A particle on a graph of seven sites and ten bonds with two leads

A particle hops with amplitude −1 along the bonds 1–2, 1–3, 2–4, 2–5, 3–5, 3–6, 4–5, 4–6, 4–7, 5–6, and along semi-infinite chains: one at site 1 and one at site 7. The graph's sites have energies ε, and the chains' sites 0. Is the bottom of the spectrum, E₀, a bound state below the band edge −2?
  (a) ε = (0, 0, 0, 0, 0, 0, 0)
  (b) ε = (1, 3, 1, 1, 0, 0, 2)
  (c) ε = (1, 0, 1, 0, 2, 1, 0)
  (d) ε = (0, 0, 0, 1, 0, 0, 1)

Bounds are rounded outwards (lower ones down, upper ones up). Percentages come from the rounded numbers as printed.

(a) No hopping is positive, so for any positive ψ, H minus the ratios Hψ/ψ is a sum of squares. The least ratio is therefore a lower bound, even if ψ is not normalizable. Let ψ change by a factor x with each step out along a chain, where the ratio is then −x − 1/x. With x = 2/5 and ψ = (15, 21, 21, 25, 28, 23, 9), Hψ on the graph is
  −21 − 21 − 6 = −48, −15 − 25 − 28 = −68, −15 − 28 − 23 = −66, −21 − 28 − 23 − 9 = −81, −21 − 21 − 25 − 23 = −90, −21 − 25 − 28 = −74, −25 − 18/5 = −143/5
The least ratio is −81/25 there and −29/10 outside, so E₀ ≥ −3.24.

For an upper bound, take x = 1/3 and ψ = (5, 7, 7, 8, 9, 7, 3). A chain at site i has the amplitudes ψᵢx, ψᵢx², …, which add ψᵢ²x²/(1 − x²) to the squared norm and −2ψᵢ²x/(1 − x²) to the energy. Over the chains Σψᵢ² = 34, so ⟨H⟩ = [−2(35 + 35 + 56 + 63 + 63 + 49 + 72 + 56 + 24 + 63) − 34·(3/4)]/[326 + 34·(1/8)] = −4230/1321 ≤ −3.2021. As that is below −2, the particle binds.

Hence −3.24 ≤ E₀ ≤ −3.2021, a gap of 3.2% of the trial state's binding energy (3.2021 − 2 = 1.2021). Numerically (uncertified) E₀ ≈ −3.2069, so the lower bound has 87% of the slack.

(b) With x = 1/2 and ψ = (10, 11, 19, 21, 30, 27, 6), Hψ is
  10 − 11 − 19 − 5 = −25, 33 − 10 − 21 − 30 = −28, 19 − 10 − 30 − 27 = −48, 21 − 11 − 30 − 27 − 6 = −53, −11 − 19 − 21 − 27 = −78, −19 − 21 − 30 = −70, 12 − 21 − 3 = −12
The least ratio is −13/5 there and −5/2 outside, so E₀ ≥ −13/5 = −2.6.

For an upper bound, take x = 1/2 and ψ = (2, 2, 4, 4, 6, 5, 1). Over the chains Σψᵢ² = 5, so ⟨H⟩ = [−2(4 + 8 + 8 + 12 + 24 + 20 + 24 + 20 + 4 + 30) + 4 + 12 + 16 + 16 + 2 − 5·(4/3)]/[102 + 5·(1/3)] = −794/311 ≤ −2.5530. As that is below −2, the particle binds.

Hence −2.6 ≤ E₀ ≤ −2.5530, a gap of 8.5% of the trial state's binding energy (2.553 − 2 = 0.553). Numerically E₀ ≈ −2.5621, so the lower bound has 81% of the slack.

(c) With x = 1/2 and ψ = (13, 23, 14, 28, 18, 17, 14), Hψ is
  13 − 23 − 14 − 13/2 = −61/2, −13 − 28 − 18 = −59, 14 − 13 − 18 − 17 = −34, −23 − 18 − 17 − 14 = −72, 36 − 23 − 14 − 28 − 17 = −46, 17 − 14 − 28 − 18 = −43, −28 − 7 = −35
The least ratio is −18/7 there and −5/2 outside, so E₀ ≥ −18/7 ≥ −2.5715.

For an upper bound, take x = 1/2 and ψ = (3, 6, 4, 8, 5, 5, 4). Over the chains Σψᵢ² = 25, so ⟨H⟩ = [−2(18 + 12 + 48 + 30 + 20 + 20 + 40 + 40 + 32 + 25) + 9 + 16 + 50 + 25 − 25·(4/3)]/[191 + 25·(1/3)] = −755/299 ≤ −2.5250. As that is below −2, the particle binds.

Hence −2.5715 ≤ E₀ ≤ −2.5250, a gap of 8.9% of the trial state's binding energy (2.525 − 2 = 0.525). Numerically E₀ ≈ −2.5312, so the lower bound has 87% of the slack.

(d) With x = 3/8 and ψ = (13, 17, 18, 16, 23, 19, 5), Hψ is
  −17 − 18 − 39/8 = −319/8, −13 − 16 − 23 = −52, −13 − 23 − 19 = −55, 16 − 17 − 23 − 19 − 5 = −48, −17 − 18 − 16 − 19 = −70, −18 − 16 − 23 = −57, 5 − 16 − 15/8 = −103/8
The least ratio is −319/104 there and −73/24 outside, so E₀ ≥ −319/104 ≥ −3.0674.

For an upper bound, take x = 3/8 and ψ = (5, 7, 7, 6, 9, 7, 2). Over the chains Σψᵢ² = 29, so ⟨H⟩ = [−2(35 + 35 + 42 + 63 + 63 + 49 + 54 + 42 + 12 + 63) + 36 + 4 − 29·(48/55)]/[293 + 29·(9/55)] ≤ −3.0271. As that is below −2, the particle binds.

Hence −3.0674 ≤ E₀ ≤ −3.0271, a gap of 3.9% of the trial state's binding energy (3.0271 − 2 = 1.0271). Numerically E₀ ≈ −3.0314, so the lower bound has 89% of the slack.